A local average in the repulsive lattice gas on the maple-leaf lattice

The infinite maple-leaf lattice has sites A to F in each cell (x,y). The bonds are A–B, A–C, A–D, A–E(0,−1), A–F(0,−1), B–C, B–D(−1,0), B–E(−1,0), B–F(0,−1), C–D, C–E(−1,0), C–F, D–E, D–F, E–F and their translates, where a bare letter means cell 0. Each site holds n = 0 or 1 particles. The Boltzmann weight has a factor (1/8)^(nᵢnⱼ) for each bond and (1/2)^nᵢ for each site. Bound ⟨nᵢ⟩ on site B, averaged over the lattice's symmetries, in any periodic Gibbs state.

Bounds are rounded outwards (lower ones down, upper ones up), and the gaps between them come from the printed numbers.

Averaging over lattice symmetries keeps a state Gibbs. In a Gibbs state any finite set of free sites has Boltzmann probabilities given its boundary (the Dobrushin–Lanford–Ruelle equations), but the boundary's distribution is unknown. So any quantity's average lies between its least and greatest conditional mean, and terms that average to zero by symmetry may be added to it first. The tables give these conditional means, with one boundary state for each distinct row of means, and in each ⟨X⟩ is the wanted average.

Let site 0 = A be free, with the boundary 1 = B, 2 = C, 3 = D, 4 = E(0,−1), 5 = F(0,−1). Take X = n₀, Y = (n₁ + n₂ + n₃ + n₄ + n₅)/5, V = n₀n₁ and W = (n₀n₂ + n₁n₂ + n₄n₅)/3. By symmetry ⟨X⟩ = ⟨Y⟩ and ⟨V⟩ = ⟨W⟩.
boundary | odds 0:1 | X | Y | V | W | X − (11/19)(X − Y) | X − (5/14)(X − Y) + (3/14)(V − W)
00000 | 2:1 | 1/3 | 0 | 0 | 0 | 8/57 | 0.214
00001 | 16:1 | 1/17 | 1/5 | 0 | 0 | 0.141 | 0.109
00011 | 128:1 | 1/129 | 2/5 | 0 | 1/3 | 0.235 | 0.076
00101 | 128:1 | 1/129 | 2/5 | 0 | 0 | 0.235 | 0.148
00111 | 1024:1 | 1/1025 | 3/5 | 0 | 1/3 | 0.348 | 0.143
01000 | 16:1 | 1/17 | 1/5 | 0 | 1/51 | 0.141 | 0.105
01001 | 128:1 | 1/129 | 2/5 | 0 | 1/387 | 0.235 | 0.147
01011 | 1024:1 | 1/1025 | 3/5 | 0 | 0.334 | 0.348 | 0.143
01101 | 1024:1 | 1/1025 | 3/5 | 0 | 1/3075 | 0.348 | 0.215
01111 | 8192:1 | 1/8193 | 4/5 | 0 | 0.333 | 0.463 | 0.214
10000 | 16:1 | 1/17 | 1/5 | 1/17 | 0 | 0.141 | 0.122
10001 | 128:1 | 1/129 | 2/5 | 1/129 | 0 | 0.235 | 0.150
10011 | 1024:1 | 1/1025 | 3/5 | 1/1025 | 1/3 | 0.348 | 0.144
10101 | 1024:1 | 1/1025 | 3/5 | 1/1025 | 0 | 0.348 | 441/2050
10111 | 8192:1 | 1/8193 | 4/5 | 1/8193 | 1/3 | 0.463 | 0.214
11000 | 128:1 | 1/129 | 2/5 | 1/129 | 130/387 | 0.235 | 0.078
11001 | 1024:1 | 1/1025 | 3/5 | 1/1025 | 0.334 | 0.348 | 0.144
11011 | 8192:1 | 1/8193 | 4/5 | 1/8193 | 0.667 | 0.463 | 0.143
11101 | 8192:1 | 1/8193 | 4/5 | 1/8193 | 0.333 | 0.463 | 0.214
11111 | 65536:1 | 1/65537 | 1 | 1/65537 | 0.667 | 0.579 | 0.214
X − (11/19)(X − Y) is least at 00000, so ⟨X⟩ ≥ 8/57. X − (5/14)(X − Y) + (3/14)(V − W) is greatest at 10101, so ⟨X⟩ ≤ 441/2050.

Let sites 0 = F(0,−1) and 1 = A be free, with the boundary 2 = B, 3 = C(0,−1), 4 = D(0,−1), 5 = E(0,−1), 6 = C, 7 = D. Take X = (n₀ + n₁)/2, Y = (n₂ + n₃ + n₄ + n₅ + n₆ + n₇)/6 and V = (n₂ + n₅)/2. By symmetry ⟨X⟩ = ⟨Y⟩ and ⟨X⟩ = ⟨V⟩.
boundary | odds 00:01:10:11 | X | Y | V | X − (14/41)(X − Y) − (1/9)(X − V) | X − (2/9)(X − Y) + (1/64)(X − V)
000000 | 32:16:16:1 | 17/65 | 0 | 0 | 0.1432 | 0.2075
000001 | 256:16:128:1 | 73/401 | 1/6 | 0 | 0.157 | 0.181
000011 | 2048:16:1024:1 | 0.1687 | 1/3 | 0 | 0.206 | 0.2079
000100 | 2048:128:128:1 | 0.056 | 1/6 | 1/2 | 0.1431 | 0.074
000101 | 16384:128:1024:1 | 0.033 | 1/3 | 1/2 | 0.187 | 0.092
000111 | 131072:128:8192:1 | 0.030 | 1/2 | 1/2 | 0.243 | 0.127
001001 | 2048:128:128:1 | 0.05597 | 1/3 | 0 | 0.144 | 0.118
001011 | 16384:128:1024:1 | 0.033 | 1/2 | 0 | 0.189 | 0.137
001101 | 131072:1024:1024:1 | 0.0077 | 1/2 | 1/2 | 0.231 | 0.109
001111 | 1048576:1024:8192:1 | 0.0044 | 2/3 | 1/2 | 0.286 | 0.144
011011 | 131072:1024:1024:1 | 0.008 | 2/3 | 0 | 0.232 | 0.154
011111 | 8388608:8192:8192:1 | 0.001 | 5/6 | 1/2 | 0.341 | 0.178
100100 | 131072:1024:1024:1 | 0.008 | 1/3 | 1 | 0.229 | 0.065
100101 | 1048576:1024:8192:1 | 0.004 | 1/2 | 1 | 0.284 | 0.099
100111 | 8388608:1024:65536:1 | 0.004 | 2/3 | 1 | 0.341 | 0.136
101101 | 8388608:8192:8192:1 | 0.001 | 2/3 | 1 | 0.339 | 0.133
101111 | 67108864:8192:65536:1 | 0.001 | 5/6 | 1 | 0.396 | 0.170
111111 | 536870912:65536:65536:1 | 0.0001 | 1 | 1 | 0.453 | 0.207
X − (14/41)(X − Y) − (1/9)(X − V) is least at 000100, so ⟨X⟩ ≥ 0.1431. X − (2/9)(X − Y) + (1/64)(X − V) is greatest at 000011, so ⟨X⟩ ≤ 0.2079.

Using every such identity gives a linear program for the boundary states' probabilities. Each row below adds one set of free sites, which replaces any that it contains. Gaps are relative to |⟨nᵢ⟩|, which is 0.158 at the last row's midpoint.
region added | unknowns | ⟨nᵢ⟩ ≥ | ⟨nᵢ⟩ ≤ | gap | time
each single site | 32 | 0.143 | 0.198 | 35% | 0.01 s
F(0,−1), A | 36 | 0.146 | 0.170 | 15% | <0.01 s
A, B | 100 | 0.147 | 0.170 | 15% | 0.03 s
A, D | 228 | 0.147 | 0.163 | 10% | 0.09 s
A, B, C | 188 | 0.147 | 0.163 | 10% | 0.06 s
E(−1,0), A, B | 280 | 0.1557 | 0.1606 | 3.1% | 0.1 s
A, B, C, D | 128 | 0.1558 | 0.1602 | 2.8% | 0.03 s
D(−1,0), E(−1,0), A, B, C | 256 | 0.1564 | 0.1601 | 2.3% | 0.1 s
D(−1,0), E(−1,0), F(−1,0), A, B, C | 136 | 0.1565 | 0.1598 | 2.1% | 0.05 s
A, B, C, D, E, F, A(0,1) | 512 | 0.1568 | 0.1590 | 1.4% | 0.9 s

In row 9, the range is [0.0290, 0.2589] from one region and its own symmetries alone, [0.1533, 0.1609] with identities between single sites and [0.1564, 0.1598] with those between pairs. The largest shifts, in total variation, that each neighbour alone can cause in a site's distribution sum to as much as 5×14/51 ≈ 1.37, so Dobrushin's criterion does not apply. With the weight (1/8)^(nᵢnⱼ) changed to w^(nᵢnⱼ), row 9 gives [0.1492, 0.1533] at w = 1/15, [0.1660, 0.1685] at w = 1/5 and [0.1841, 0.1856] at w = 1/3.